The curvature of the energy in N for the Bose–Hubbard model on a cube

The bonds ⟨ij⟩ are 1–2, 1–4, 1–5, 2–3, 2–6, 3–4, 3–7, 4–8, 5–6, 5–8, 6–7, 7–8. N bosons have H = −Σ t(bᵢ†bⱼ + bⱼ†bᵢ) + Σ U nᵢ(nᵢ − 1)/2. With E(N) the lowest eigenvalue, is G = E(N + 1) + E(N − 1) − 2E(N) positive?
  (a) N = 2; t = 1; U = 8
  (b) N = 2; t = 1; U = 1

Bounds are rounded outwards (lower ones down, upper ones up). Percentages come from the rounded numbers as printed.

(a) Take N = 1. Use the symmetric wavefunction ψ of the N positions, labelled by the sites' occupations. A hop from a site with n bosons then carries a factor n. No off-diagonal element is positive, so by Perron–Frobenius some ground state is nonnegative and has every symmetry. Up to the site permutations (1 2 3 7 8 5)(4 6), (1 3)(5 7) and (1 6)(4 7), the amplitudes (with their weights) are ψ₁ on 10000000 (8). The weight w counts the configurations that share an amplitude, times N!/Π nᵢ!. H is symmetric for the squared norm Σ wψ², and ⟨H⟩ = Σ wψ(Hψ)/Σ wψ². On the amplitudes, H acts as
  (Hψ)₁ = −3ψ₁
So E(1) = −3.

Take N = 2. The amplitudes (with their weights) are ψ₁ on 20000000 (8), ψ₂ on 11000000 (24), ψ₃ on 10100000 (24), ψ₄ on 10000010 (8). Now
  (Hψ)₁ = 8ψ₁ − 6ψ₂
  (Hψ)₂ = −2ψ₁ − 4ψ₃
  (Hψ)₃ = −4ψ₂ − 2ψ₄
  (Hψ)₄ = −6ψ₃
For any positive ψ, the lowest level is a weighted average of the entry-by-entry ratios Hψ/ψ, as the overlap of ψ with that nonnegative ground state shows. So the least ratio is a lower bound (Barta), while ⟨H⟩ is an upper bound. ψ = (13, 29, 34, 37) gives Hψ = (−70, −162, −190, −204), with ratios of about −5.38, −5.59, −5.59, −5.51. The least gives E(2) ≥ −95/17 ≥ −5.5883, and ⟨H⟩ = (−7280 − 112752 − 155040 − 60384)/(1352 + 20184 + 27744 + 10952) ≤ −5.5693.

Take N = 3. The amplitudes (with their weights) are ψ₁ on 30000000 (8), ψ₂ on 21000000 (72), ψ₃ on 20100000 (72), ψ₄ on 20000010 (24), ψ₅ on 11100000 (144), ψ₆ on 11000010 (144), ψ₇ on 10100100 (48). Now
  (Hψ)₁ = 24ψ₁ − 9ψ₂
  (Hψ)₂ = −ψ₁ + 6ψ₂ − 2ψ₃ − 4ψ₅
  (Hψ)₃ = −2ψ₂ + 8ψ₃ − ψ₄ − 4ψ₅ − 2ψ₆
  (Hψ)₄ = −3ψ₃ + 8ψ₄ − 6ψ₆
  (Hψ)₅ = −2ψ₂ − 2ψ₃ − 2ψ₅ − 2ψ₆ − ψ₇
  (Hψ)₆ = −ψ₃ − ψ₄ − 2ψ₅ − 3ψ₆ − 2ψ₇
  (Hψ)₇ = −3ψ₅ − 6ψ₆
ψ = (3, 9, 12, 14, 24, 30, 33) gives Hψ = (−9, −69, −92, −104, −183, −230, −252), with ratios of about −3, −7.67, −7.67, −7.43, −7.625, −7.67, −7.64. The least gives E(3) ≥ −23/3 ≥ −7.6667, and ⟨H⟩ = (−216 − 44712 − 79488 − 34944 − 632448 − 993600 − 399168)/(72 + 5832 + 10368 + 4704 + 82944 + 129600 + 52272) ≤ −7.6439.

Hence G ≥ −7.6667 − 3 − 2·(−5.5693) = 0.4719 and G ≤ −7.6439 − 3 − 2·(−5.5883) = 0.5327, a range of 12% of the uncertified numerical value 0.495. So G > 0, and at any chemical potential μ strictly between −2.5693 and −2.0974, E − μN is lower at N = 2 than at 1 or 3.

(b) Take N = 1. Up to the site permutations (1 2 3 7 8 5)(4 6), (1 3)(5 7) and (1 6)(4 7), the amplitudes (with their weights) are ψ₁ on 10000000 (8). Now
  (Hψ)₁ = −3ψ₁
So E(1) = −3.

Take N = 2. The amplitudes (with their weights) are ψ₁ on 20000000 (8), ψ₂ on 11000000 (24), ψ₃ on 10100000 (24), ψ₄ on 10000010 (8). Now
  (Hψ)₁ = ψ₁ − 6ψ₂
  (Hψ)₂ = −2ψ₁ − 4ψ₃
  (Hψ)₃ = −4ψ₂ − 2ψ₄
  (Hψ)₄ = −6ψ₃
ψ = (20, 23, 24, 25) gives Hψ = (−118, −136, −142, −144), with ratios of about −5.9, −5.91, −5.92, −5.76. The least gives E(2) ≥ −71/12 ≥ −5.9167, and ⟨H⟩ = (−18880 − 75072 − 81792 − 28800)/(3200 + 12696 + 13824 + 5000) = −6392/1085 ≤ −5.8912.

Take N = 3. The amplitudes (with their weights) are ψ₁ on 30000000 (8), ψ₂ on 21000000 (72), ψ₃ on 20100000 (72), ψ₄ on 20000010 (24), ψ₅ on 11100000 (144), ψ₆ on 11000010 (144), ψ₇ on 10100100 (48). Now
  (Hψ)₁ = 3ψ₁ − 9ψ₂
  (Hψ)₂ = −ψ₁ − ψ₂ − 2ψ₃ − 4ψ₅
  (Hψ)₃ = −2ψ₂ + ψ₃ − ψ₄ − 4ψ₅ − 2ψ₆
  (Hψ)₄ = −3ψ₃ + ψ₄ − 6ψ₆
  (Hψ)₅ = −2ψ₂ − 2ψ₃ − 2ψ₅ − 2ψ₆ − ψ₇
  (Hψ)₆ = −ψ₃ − ψ₄ − 2ψ₅ − 3ψ₆ − 2ψ₇
  (Hψ)₇ = −3ψ₅ − 6ψ₆
ψ = (20, 26, 28, 30, 31, 33, 34) gives Hψ = (−174, −226, −244, −252, −270, −287, −291), with ratios of about −8.7, −8.69, −8.71, −8.4, −8.71, −8.70, −8.56. The least gives E(3) ≥ −61/7 ≥ −8.7143, and ⟨H⟩ = (−27840 − 423072 − 491904 − 181440 − 1205280 − 1363824 − 474912)/(3200 + 48672 + 56448 + 21600 + 138384 + 156816 + 55488) ≤ −8.6729.

Hence G ≥ −8.7143 − 3 − 2·(−5.8912) = 0.0681 and G ≤ −8.6729 − 3 − 2·(−5.9167) = 0.1605, a range of 84% of the numerical value 0.110. So G > 0, and at any chemical potential μ strictly between −2.8912 and −2.8231, E − μN is lower at N = 2 than at 1 or 3.